Ranking 4 shapes of H₇⁶⁺

Shape I: Sites 1–7 are fixed at (0,0,1), (0,1,0), (1,0,0), (1,1,1), (1,2,0), (2,1,0) and (2,2,1), in units of 2.2/√2.
Shape II: Sites 1–7 are fixed at (0,0,1), (1,0,0), (1,1,1), (1,2,0), (2,1,0), (2,2,1) and (3,1,1), in units of 2.2/√2.
Shape III: Sites 1–7 are fixed at (0,0,0), (0,1,1), (0,2,2), (1,0,1), (1,1,2), (1,2,1) and (2,1,1), in units of 2.2/√2.
Shape IV: Sites 1–7 are fixed at (0,0,1), (0,1,0), (0,1,2), (1,0,0), (1,0,2), (1,1,1) and (2,2,1), in units of 2.2/√2.
Each site holds a proton. An electron in ℝ³ has H = −½Δ − Σ Zᵢ/rᵢ in atomic units, Zᵢ being the 7 charges and rᵢ its distances to them. How do I, II, III and IV rank by the ground energy E, and by E + U with the nuclear repulsion U?

Bounds are rounded outwards (lower ones down, upper ones up). Differences and the percentage come from the printed bounds.

First, each one's point group, its repulsion, and the upper bound from an atomic orbital exp(−Zᵢrᵢ) on the best site:
I (C₂v): U = 14/2.2 + 2/√9.68 + 4/√14.52 + 1/4.4 is in [8.283461, 8.283462]. Site 4 feels the potential 6/2.2 ≈ 2.73, and gives E ≤ −3.12.
II (C₁): U = 12/2.2 + 2/√9.68 + 5/√14.52 + 1/4.4 + 1/√24.2 is in [7.840081, 7.840082]. Site 3 feels the potential 5/2.2 + 1/3.11 ≈ 2.59, and gives E ≤ −3.00.
III (C₁): U = 13/2.2 + 2/√9.68 + 5/√14.52 + 1/4.4 is in [8.091347, 8.091348]. Site 2 feels the potential 5/2.2 + 1/3.11 ≈ 2.59, and gives E ≤ −3.00.
IV (C₂v): U = 12/2.2 + 2/√9.68 + 6/√14.52 + 1/4.4 is in [7.899234, 7.899235]. Site 6 feels the potential 6/2.2 ≈ 2.73, and gives E ≤ −3.12.

By Lieb's monotonicity theorem, E can't fall if none of the 21 distances shrinks. No matching of equal nuclei does that for any two of I, II, III and IV.

Write E = −k²/2. Relative to −½Δ + k²/2, each k/rᵢ has the eigenvalue 1/n on the nth shell of Sturmians (hydrogen orbitals with exponent k) about its site. Raising these to 1/(N+1) past shell N can only strengthen the attraction, and dropping them only weaken it, so finite matrices enclose E (Birman–Schwinger). The table has these enclosures, and how many of the 6 pairs they order.
N | I | II | III | IV | by E | by E+U | time
2 | [−4.62, −2.01] | [−4.61, −1.92] | [−4.61, −1.97] | [−4.61, −1.96] | 0 | 0 | 0.2 s
4 | [−3.51, −3.17] | [−3.42, −2.99] | [−3.47, −3.10] | [−3.46, −3.07] | 0 | 0 | 0.2 s
6 | [−3.459, −3.416] | [−3.342, −3.283] | [−3.406, −3.356] | [−3.394, −3.341] | 4 | 5 | 0.8 s
8 | [−3.451, −3.433] | [−3.331, −3.311] | [−3.397, −3.378] | [−3.385, −3.366] | 5 | 5 | 3.9 s

N = 8 leaves open III/IV in E, and II/IV in E + U. The ground state is invariant under its point group, and the same shells give a floor ρ under the second invariant level. So an invariant Gaussian trial function with variance σ² has Temple's E ≥ ⟨H⟩ − σ²/(ρ − ⟨H⟩).
II: 791 functions (71 s) give E ≤ ⟨H⟩ ≤ −3.3241274 and σ² ≤ 3.87×10⁻⁵; with ρ = −2.81, E(II) ≥ −3.3241274 − 3.87×10⁻⁵/0.5141274 ≥ −3.324203.
III: 791 functions (76 s) give E ≤ ⟨H⟩ ≤ −3.3900896 and σ² ≤ 3.16×10⁻⁵; with ρ = −2.84, E(III) ≥ −3.3900896 − 3.16×10⁻⁵/0.5500896 ≥ −3.390148.
IV: 293 functions (35 s) give E ≤ ⟨H⟩ ≤ −3.3778031 and σ² ≤ 4.09×10⁻⁵; with ρ = −2.75, E(IV) ≥ −3.3778031 − 4.09×10⁻⁵/0.6278031 ≥ −3.377869.

With the best bounds above, the differences in E are III − I in [0.042, 0.061], IV − III in [0.01222, 0.01235] and II − IV in [0.05360, 0.05375]. So I < III < IV < II. The widest enclosure is 17% of the least difference between I and II, 0.108797. The single orbitals wrongly put IV below III. The differences in E + U are IV − II in [0.00541, 0.00556], III − IV in [0.17976, 0.17990] and I − III in [0.131, 0.150]. So II < IV < III < I.